Lowest level of a polyomino of 17 squares with free, attractive and hard walls

· · · A · ·
· B C D · ·
E F G H · ·
I J K L M N
O · · · P ·
· · · · Q ·

In the union of these 17 unit squares, a particle has the energy ∫|∇ψ|² + ∮αψ², so that ∂ψ/∂n + αψ = 0 on the boundary. Here α = ∞ (hard, ψ = 0) along the top of A; α = −1 along the bottom of JKL, the right of PQ and the right of N; and α = 0 (free, or Neumann) on every other wall. Bound the lowest eigenvalue λ, in the continuum, and decide its sign. Then bound the probabilities of some well-occupied squares.

Bounds, including those on probabilities, are rounded outwards (lower ones down, upper ones up). Gaps and the probabilities' ranges come from the printed numbers.

Along a straight run of squares, the energy per unit probability is at least the lowest level of an interval with the same length and end coefficients.

direction | runs | length | α at the ends | level ≥
along x | A, O | 1 | 0, 0 | 0
along x | BCD | 3 | 0, 0 | 0
along x | EFGH | 4 | 0, 0 | 0
along x | IJKLMN | 6 | −1, 0 | −1.0001
along x | P, Q | 1 | −1, 0 | −1.4393
along y | ADHL | 4 | −1, ∞ | −0.9987
along y | BFJ, CGK | 3 | −1, 0 | −1.0097
along y | EIO, MPQ | 3 | 0, 0 | 0
along y | N | 1 | 0, 0 | 0

No square's two runs are cheaper than J's, so slicing gives λ ≥ −2.0098.

From above, try a piecewise bilinear ψ with these corner values:

 ·  ·  ·  0  0  ·  ·
 ·  0  0  0  0  ·  ·
 0  0  0  1  1  ·  ·
 0  0  1  1  3  8 20
 0  1  2  4  6  9 20
 0  0  ·  ·  8 15  ·
 ·  ·  ·  ·  9 17  ·

Summed over A to Q, ∫|∇ψ|² = (0 + 0 + 4 + 6 + 0 + 4 + 4 + 16 + 4 + 12 + 34 + 78 + 124 + 796 + 4 + 262 + 352)/6 = 850/3 and ∫ψ² = (0 + 0 + 4 + 12 + 0 + 4 + 22 + 88 + 4 + 42 + 160 + 480 + 1582 + 7708 + 4 + 3376 + 5578)/36 = 4766/9. The integral of ψ² is 2521/3 where α = −1. So λ ≤ −5013/4766 ≤ −1.051.

Hersch's method gives each shared edge its own number p, and adds p∫ψ² over that edge to the energy on one side and −p∫ψ² on the other, which changes nothing in total. Each square then separates into intervals with these Robin coefficients at their ends (α at walls), and λ is at least the lowest square's level. The table gives each interval's two coefficients and its ground state, with rounded constants and coordinates measured within the square, and adds up the exact levels, each rounded down.

square | x ends: ground state | y ends: ground state | level ≥
A | (0, 0): 1 | (−1.37, ∞): sinh(1.09(1−y)) | −1.1957
B | (0, −0.36): cosh(0.638x) | (−0.63, 0): cosh(0.887(1−y)) | −0.4077 − 0.7873 = −1.1950
C | (0.36, −0.08): cos(0.479x − 0.64) | (−0.99, 0): cosh(1.19(1−y)) | 0.2294 − 1.4193 = −1.1899
D | (0.08, 0): cos(0.279(1−x)) | (−1.15, 1.37): sinh(1.13(1−y) + 1.2) | 0.0779 − 1.2695 = −1.1916
E | (0, −0.46): cosh(0.735x) | (−0.54, 0): cosh(0.808(1−y)) | −0.5400 − 0.6527 = −1.1927
F | (0.46, −0.58): cosh(0.634x + 0.92) | (−0.84, 0.63): cosh(0.890(1−y) + 0.88) | −0.4025 − 0.7920 = −1.1945
G | (0.58, −0.47): sinh(0.396x + 0.83) | (−1.01, 0.99): cosh(1.01(1−y) + 2.2) | −0.1570 − 1.0264 = −1.1834
H | (0.47, 0): cos(0.636(1−x)) | (−1.25, 1.15): cosh(1.26(1−y) + 1.5) | 0.4048 − 1.5855 = −1.1807
I | (0, −1.42): cosh(1.55x) | (0.87, 0.54): cos(1.11y − 0.66) | −2.4122 + 1.2414 = −1.1708
J | (1.42, −0.66): sinh(0.376x + 0.27) | (−1, 0.84): cosh(1.03(1−y) + 1.2) | −0.1417 − 1.0526 = −1.1943
K | (0.66, −0.52): sinh(0.441x + 0.81) | (−1, 1.01): sinh(0.998(1−y) + 2.6) | −0.1943 − 0.9969 = −1.1912
L | (0.52, −0.51): sinh(0.504x + 2.1) | (−1, 1.25): sinh(0.963(1−y) + 1.0) | −0.2544 − 0.9272 = −1.1816
M | (0.51, −0.47): sinh(0.444x + 1.3) | (−0.76, 0): cosh(0.999(1−y)) | −0.1972 − 0.9974 = −1.1946
N | (0.47, −1): cosh(1.09x + 0.46) | (0, 0): 1 | −1.1962
O | (0, 0): 1 | (0, −0.87): cosh(1.09y) | −1.1907
P | (0, −1): cosh(1.20x) | (−0.27, 0.76): sin(0.494(1−y) + 0.58) | −1.4393 + 0.2442 = −1.1951
Q | (0, −1): cosh(1.20x) | (0, 0.27): cos(0.497y) | −1.4393 + 0.2473 = −1.1920

Hence λ ≥ −1.1962, set by N. Subdividing tightens this. Each row below uses the optimal p on its grid for the lower bound, and Rayleigh–Ritz with piecewise biquadratic functions for the upper one. The best trial state's kinetic energy is 0.707. Graded parts grow as 1:3:5:… from both ends.

parts per side | numbers p | functions | lower | upper | gap/kinetic energy | time
1 | 21 | 92 | −1.1936 | −1.1797 | 2.0% | 10 ms
2 equal | 110 | 320 | −1.1888 | −1.1826 | 0.88% | 30 ms
4 graded | 492 | 1184 | −1.1854 | −1.1836 | 0.25% | 70 ms
8 graded | 2072 | 4544 | −1.18427 | −1.18381 | 0.065% | 0.2 s
16 graded | 8496 | 17792 | −1.18396 | −1.18384 | 0.017% | 1.3 s

The attraction pulls λ below zero, which the bilinear trial state is the first to prove.

Add a potential ±v where the ground state has probability P. As a trial state it gives λ(±v) ≤ λ ± vP, so with λ ≤ −1.18384, Hersch's lower bounds on λ(+v) and λ(−v) confine P.

place | v | λ(+v) ≥ | λ(−v) ≥ | proved range of P | best trial state
Q | 0.02 | −1.17659 | −1.19177 | 36.2% to 39.7% | 37.9%
N | 0.02 | −1.17844 | −1.18998 | 27.0% to 30.7% | 28.9%
P | 0.05 | −1.17332 | −1.19506 | 21.0% to 22.5% | 21.7%
M | 0.1 | −1.17683 | −1.19155 | 7.0% to 7.8% | 7.4%